Sum-rule bounds on the frontier π polarizability of the tetracyanoethylene radical anion

The tetracyanoethylene radical anion, C₆N₄⁻, has the SMILES N#CC(C#N)=C(C#N)C#N when neutral, whose order numbers its heavy atoms. It is held planar, with these (y, z) in Å and their images under y → −y and z → −z: N1 (−2.09, −2.19), C2 (−1.46, −1.20), C3 (−0.72, 0). Ĥ is the Coulomb Hamiltonian of 9 of its 11 valence π electrons (56 electrons in all are frozen) in 9 orbitals: π₂² π₃² π₄² π₅² π₆¹ of Hartree–Fock (ROHF) in cc-pVDZ, and the 4 virtual π combinations closest to the STO-3G space. Its rounded integrals define a finite-basis problem, not the continuum one. Energies are in Eh, with totals counted from E(ROHF) = −445.033 Eh. The spin-averaged Fock levels are π₂ −0.385, π₃ −0.352, π₄ −0.346, π₅ −0.237 (23% each on C3 and C6), π₆ 0.007 (32% each on C3 and C6), π₇ 0.419, π₈ 0.428, π₉ 0.506 and π₁₀ 0.604 (15% each on C3 and C6). Percentages are uncertified weights of orbitals on atoms and, below, of vectors in excitations i → a of the ROHF determinant (only the largest are listed).

ψ is the lowest of 2220 ²B₁g states (in D₂h). An excited state n, at ω above it, has strength s = |⟨n|Y|ψ⟩|², where Y sums the electrons' coordinates. Bound α_yy = 2Σs/ω, and likewise α_zz, in atomic units, from the sums m_k = Σsωᵏ, which are expectation values in ψ, and a sharp floor under ω. Bounds are rounded outwards. Widths are taken from the printed bounds; other table entries, intermediate steps and diagnostics use unrounded values.

Y takes ψ into 2200 excited ²B₃u states, as 57% π₅ → π₆, 19% π₆ → π₉ and 7.9% π₄ → π₇. The lowest (84% π₅ → π₆) has ω ≥ Δ = 0.143. Both ψ and Δ come from an untimed diagonalization, and are then verified. The sums are m₀ = 7.23650, m₁ = 2.10267, m₂ = 0.912260 and m₃ = 0.560483. Putting every ω at Δ gives Unsöld's α_yy ≤ 2m₀/Δ = 14.473/0.143 ≈ 102. The mean is a₁ = m₁/m₀ = 0.29056, so by convexity α_yy ≥ 14.473/0.29056 ≈ 49.8. With the variance b₁² = m₂/m₀ − a₁² ≈ 0.041636, the worst case is a 2×2 matrix with elements a₁, b₁ and a* that has one level at Δ. That needs a* = 0.143 + 0.041636/(0.29056 − 0.143) ≈ 0.4252, so α_yy ≤ 14.473/(0.29056 − 0.041636/0.4252) ≈ 75.2. From m₃ the true element is a₂ ≈ 0.6899, and 14.473/(0.29056 − 0.041636/0.6899) ≈ 62.8 is a lower bound again. In general the sums through m_2k fix k Lanczos steps, and α_yy = 2m₀/(a₁ − b₁²/(a₂ − b₂²/…)). As the derivatives of 1/ω alternate in sign, this is too low when cut off after a_k (Gauss), and too high when closed by the a* that puts a pole at Δ (Radau):
k | a_k | b_k | a* | α_yy ≥ | ≤ | width/middle
1 | 0.2906 | 0.2040 | 0.4252 | 49.8 | 75.2 | 41%
2 | 0.6899 | 0.4105 | 0.7796 | 62.8 | 71.5 | 13%
3 | 1.055 | 0.4645 | 0.9256 | 68.2 | 70.8 | 3.7%
4 | 1.360 | 0.6130 | 1.008 | 69.71 | 70.49 | 1.1%
5 | 1.344 | 0.6715 | 1.484 | 70.22 | 70.46 | 0.34%
6 | 1.918 | 0.7787 | 1.543 | 70.383 | 70.442 | 0.084%
7 | 2.239 | 0.9403 | 1.413 | 70.419 | 70.439 | 0.028%

The 7 steps take 25 ms. At k = 2, Gauss puts the rounded strengths 6.149 at 0.205 and 1.088 at 0.776, and Radau 4.158 at 0.143, 2.898 at 0.448 and 0.180 at 1.169. The uncertified spectrum's main lines are 3.89 at 0.143 (84% π₅ → π₆), 1.93 at 0.341 (50% π₆ → π₉) and 0.419 at 0.547 (25% π₄ → π₇). Radau's pole at Δ gives 81% of its bound, and the real level 77% of α_yy. The upper side has 11% of the unrounded slack. The oscillator strengths sum to 2m₁ = 4.21, against 9 active electrons.

Z takes ψ into 2200 excited ²Au states, as 36% π₅ → π₇, 26% π₆ → π₈ and 15% π₄ → π₆. The lowest (50% π₄ → π₆) has ω ≥ Δ = 0.217. Here m₀ = 9.159, so α_zz ≤ 18.32/0.217 ≈ 84.5, and then:
k | a_k | b_k | a* | α_zz ≥ | ≤ | width/middle
1 | 0.4345 | 0.1264 | 0.2905 | 42.1 | 48.3 | 14%
2 | 0.8586 | 0.4015 | 0.5007 | 44.0 | 45.3 | 2.9%
3 | 1.114 | 0.5319 | 0.6780 | 44.45 | 44.79 | 0.76%
4 | 1.515 | 0.5630 | 0.5956 | 44.556 | 44.638 | 0.18%

By each table's last row, the difference α_yy − α_zz lies in [25.781, 25.883], and its sign is settled at k = 1. At a frequency ν < 0.143, 2/ω becomes 1/(ω − ν) + 1/(ω + ν). At k = 7, the ν² coefficient of α_yy lies in [2754.0, 2763.3], and α_yy(ν) in:
ν | k = 1 | k = 2 | k = 7
0.043 | [50.9, 81.8] | [65.6, 77.4] | [75.996, 76.038]
0.086 | [54.5, 113.0] | [75.7, 104.9] | [101.77, 102.03]
0.13 | [62.2, 392.1] | [103, 350] | [319, 331]